Weighted cluster bounds for the spinless t–V model on the chain at n = 1/2

Spinless fermions move on an infinite one-dimensional lattice. The bonds are j–(j+1). Each site has two bonds.

  H = Σ_bonds [−t T_ij + V q_i q_j],

with T_ij = c†_i c_j + h.c. and q_i = n_i − ½. Here t = 1 and V = 6. There are n = 1/2 fermions per site, and e is the ground-state energy per site. How well do clusters of 2 to 14 sites bound e from below?

Bounds are rounded outwards (lower ones down, upper ones up). Unless stated otherwise, gaps and percentages come from the printed numbers.

Single bonds. First write H as a sum of two-site operators h.
  1 per cell: h = −T_12 + 6 q_1 q_2. With N = 0 to 2 fermions the lowest levels are 1.5, −2.5 and 1.5.
The minima add, so e ≥ −2.5.

Upper bounds come from trial states. Uncorrelated sites, filled at random, have energy 0. A Hartree–Fock state in a doubled cell (densities that differ by up to 0.90 on equivalent sites) gives e ≤ −1.65830. A matrix-product state of bond dimension 16 gives e ≤ −1.66204. A gap is the distance from a lower bound to −1.66204, relative to the energy 1.66204 gained over the uncorrelated sites.

Anderson's clusters. Averaging a ground state over the lattice's symmetries keeps its energy and gives equivalent terms equal means. So if a cluster operator h has the same total coefficient, for each type of term, as one cell of H, then e = ⟨h⟩, which is at least the lowest level λ of h over all sectors of particle number. Particle–hole symmetry makes a chemical potential unnecessary. A cluster's means refer to the lowest state of h, or to a mixture if there are several. The table gives the lower bound on e when each total is shared equally, and when the shares are optimized.
row | sites | bonds | largest sector | equal weights | optimized | gap | seconds
(a) | 0 1 2 | 2 | 3 | −1.78078 | −1.78078 | 7.1% | <0.1
(b) | 0 1 2 3 | 3 | 6 | −1.87104 | −1.78078 | 7.1% | <0.1
(c) | 0 1 2 3 4 | 4 | 10 | −1.73461 | −1.69847 | 2.2% | <0.1
(d) | 0 1 2 3 4 5 | 5 | 20 | −1.76435 | −1.69846 | 2.2% | <0.1
(e) | 0 1 2 3 4 5 6 | 6 | 35 | −1.71308 | −1.67615 | 0.85% | <0.1
(f) | 0 1 2 3 4 5 6 7 | 7 | 70 | −1.72491 | −1.67614 | 0.85% | 0.1
(g) | 0 1 2 3 4 5 6 7 8 | 8 | 126 | −1.70099 | −1.66822 | 0.37% | 0.1
(h) | 0 1 2 3 4 5 6 7 8 9 | 9 | 252 | −1.70586 | −1.66820 | 0.37% | 0.3
(i) | 0 1 2 3 4 5 6 7 8 9 10 11 | 11 | 924 | −1.69522 | −1.66498 | 0.18% | 0.8
(j) | 0 1 2 3 4 5 6 7 8 9 10 11 12 13 | 13 | 3432 | −1.68867 | −1.66356 | 0.091% | 4
With equal weights (b), (d), (f) and (h) each lose to some smaller cluster. Optimized, (e) with 7 sites beats every equal-weight row.

Number the sites as listed, from 1. Row (b) has bonds 12 23 34. Its optimized weights round to
  h = −0.37(T_12 + T_34)/2 − 0.63 T_23 + 3.96(q_1 q_2 + q_3 q_4)/2 + 2.04 q_2 q_3.
With 0, 1, 2, … fermions the lowest levels are about 1.50, −1.16, −1.781, −1.16, 1.50. The proved minimum gives e ≥ −1.78081. A separate certificate, not shown, has less rounded coefficients, and its own minimum over all particle numbers gives −1.78078.

Row (c) has bonds 12 23 34 45. Its optimized weights round to
  h = −0.41(T_12 + T_45)/2 − 0.59(T_23 + T_34)/2 + 1.38(q_1 q_2 + q_4 q_5)/2 + 4.62(q_2 q_3 + q_3 q_4)/2.
The levels are about 1.50, −0.99, −1.698, −1.698, −0.99, 1.50. The proved minimum gives e ≥ −1.69848. A separate certificate with less rounded coefficients gives −1.69847.

Row (g) has bonds 12 23 34 45 56 67 78 89. In its certificate, h is the sum over rows of the coefficient times the average of the operators.
operators | equal share | mean at equal shares (uncertified) | optimized coefficient, rounded
T_ij, total −1:
  T_12, T_89 | 1/4 | 0.58 | −0.12
  T_23, T_78 | 1/4 | 0.27 | −0.16
  T_34, T_67 | 1/4 | 0.37 | −0.35
  T_45, T_56 | 1/4 | 0.32 | −0.37
q_i q_j, total 6:
  q_1 q_2, q_8 q_9 | 1/4 | −0.24 | 0.13
  q_2 q_3, q_7 q_8 | 1/4 | −0.19 | 1.51
  q_3 q_4, q_6 q_7 | 1/4 | −0.23 | 1.75
  q_4 q_5, q_5 q_6 | 1/4 | −0.22 | 2.61
The levels are about 1.50, 0.005, −0.95, −1.59, −1.668, −1.668, −1.59, −0.95, 0.005, 1.50. The proved minimum gives e ≥ −1.66823. A separate certificate with less rounded coefficients gives −1.66822. Equal weights let ⟨T_12⟩ exceed ⟨T_23⟩ by 0.31, and the optimum brings both to about 0.34.

Reweighting (g) gains 0.03277, or 84% of its gap at equal weights. By the unrounded bounds of separate runs, reweighting only q_i q_j gives 69% of that gain and only T_ij gives 51%.

The gap 0.00618 of (g) splits among the terms of H by the difference of their uncertified means:
term | coefficient per site | mean in the bound | in the best trial state | part of the gap
T_ij | −1 | 0.33783 | 0.31485 | 0.0230
q_i q_j | 6 | −0.22173 | −0.22453 | −0.0168

Result: −1.66356 ≤ e ≤ −1.66204, a gap of 0.091%. The lower bound comes from row (j), by a separate certificate that is not shown.